Can H₈⁷⁺ as a bicapped trigonal antiprism hold together at any size?

Nuclei 1–3 (charge 1) are at height z = 0.4a, 0.6a from the z axis, at azimuths 0°, 120° and 240°; nuclei 4–6 (charge 1) are at height z = −0.4a, 0.6a from the z axis, at azimuths 60°, 180° and 300°; nucleus 7 (charge 1) is at (0,0,1.6a); nucleus 8 (charge 1) is at (0,0,−1.6a). They are held fixed. An electron in ℝ³, at distances r₁, …, r₈ from them, has H = −½Δ − 1/r₁ − … − 1/r₈ in atomic units. Does its ground energy E(a), plus the nuclear repulsion, ever fall below hydrogen's −0.5? If the charges are multiplied by t, below which t* does some size fall under the scaled atom's −0.5t²?

Bounds are rounded outwards (lower ones down, upper ones up), with coefficients of −1/a² rounded up and sizes after "up to" rounded down. The gap comes from the printed bounds.

The point group D₃d makes the sites within {1–6} and {7,8} equivalent. The repulsion is u/a with u = 6/1 + 6/1.04 + 6/1.34 + 3/1.44 + 6/2.09 + 1/3.2, which with exact distances is between 21.5 and 21.6. So H₈⁷⁺ can be bound only where B = a(−0.5 − E) exceeds u.

Large a. For any vector field F, ‖∇ψ + Fψ‖² ≥ 0 shows that E is above the least value of W = potential + ½div F − ½F². Take F radial, of size Z(1 − r²/(0.5a)²), within 0.5a of each nucleus Z, and zero elsewhere. There the other charges Z′, at distances xa, attract by at most Φ/a + Gr/a², with Φ = Σ Z′/x and G = Σ Z′/(x(x − 0.5)). So W ≥ −Z²/2 − Φ/a − Gr/a² + (Z²r²/2 − 2Zr)/(0.5a)². Minimizing over r leaves −Z²/2 − Φ/a − (2 + 0.25G/Z)²/(0.5a²). Outside, W is harmonic, and it jumps up on leaving a sphere, so it is no lower. With exact distances and Φ and G rounded up, E is above the least of these:
site 1: Φ = 2/1 + 2/1.04 + 1/1.34 + 1/1.44 + 1/2.09 ≈ 5.85 and G = 2/(1×0.5) + 2/(1.04×0.539) + 1/(1.34×0.842) + 1/(1.44×0.942) + 1/(2.09×1.59) ≈ 9.5, giving −0.5 − 5.85/a − 38.3/a²;
site 7: Φ = 3/1.34 + 3/2.09 + 1/3.2 ≈ 3.99 and G = 3/(1.34×0.842) + 3/(2.09×1.59) + 1/(3.2×2.7) ≈ 3.68, giving −0.5 − 3.99/a − 17.1/a².

Small a. E rises with a (Lieb–Simon) from the united atom's −32, so B ≤ u up to a = 21.5/31.5 ≥ 0.68. Birman–Schwinger floors carry that on. They keep 2 shells of Sturmians a site, and overstate the attraction by giving all later shells the next one's strength, 1/3:
E(0.68) ≥ −9.52 covers a ≤ 21.5/9.02, so up to 2.3.
E(2.3) ≥ −5.6 covers a ≤ 21.5/5.1, so up to 4.2.
From 4.2 on, the large-a formula gives B ≤ 15.0 ≤ 21.5. So no size of this H₈⁷⁺ is bound. With 1 shell the steps only get to 2.2. It takes 2 steps with 2 shells (20 ms) and 2 steps with 3 shells (20 ms).

Charges times t, at size a/t, have t² times the energy and t³ times the repulsion, so t* = sup B/u. (Below it the cluster beats one atom and bare nuclei, though it may still break up in other ways.) The floors below use 15 shells, or where starred Neumann bracketing with a sphere around each nucleus. Between rows E rises, and a²E lies above its chord, being a minimum of functions linear in a. That gives a ceiling on B throughout the stretch from the row before. The last column, from Gaussians, is uncertified.
a | E ≥ | B ≤ | B ≤, throughout | B ≈
0.5 | −11.29 | 5.40 | 5.65 | 5.39
1 | −6.900 | 6.40 | 6.40 | 6.40
1.5 | −5.018 | 6.78 | 6.78 | 6.77
2 | −3.960 | 6.92 | 6.92 | 6.92
2.5 | −3.280 | 6.95 | 6.96 | 6.95
3 | −2.806 | 6.92 | 6.96 | 6.91
4 | −2.189 | 6.76 | 6.92 | 6.74
5 | −1.810 | 6.55 | 6.76 | 6.52
6 | −1.562 | 6.38 | 6.55 | 6.29
8 | −1.287 | 6.30 | 6.41 | 5.99
10 | −1.162 | 6.62 | 6.62 | 5.89
12 | −1.098 | 7.18 | 7.18 | 5.86
15 | −1.040* | 8.10 | 8.10 | 5.85
20 | −0.8820* | 7.64 | 8.12 | 5.85
Beyond 20, the large-a formula gives B ≤ 7.77. At a = 2.5 a Sturmian trial function has E ≤ −3.275, so B reaches 6.93. The ceiling 8.12 comes from 15 ≤ a ≤ 20, where B is really about 5.85, so most of the slack there is in the floors. So 6.93/21.6 ≤ t* ≤ 8.12/21.5, or t* is in [0.320, 0.378], a gap of 18% of the lower end.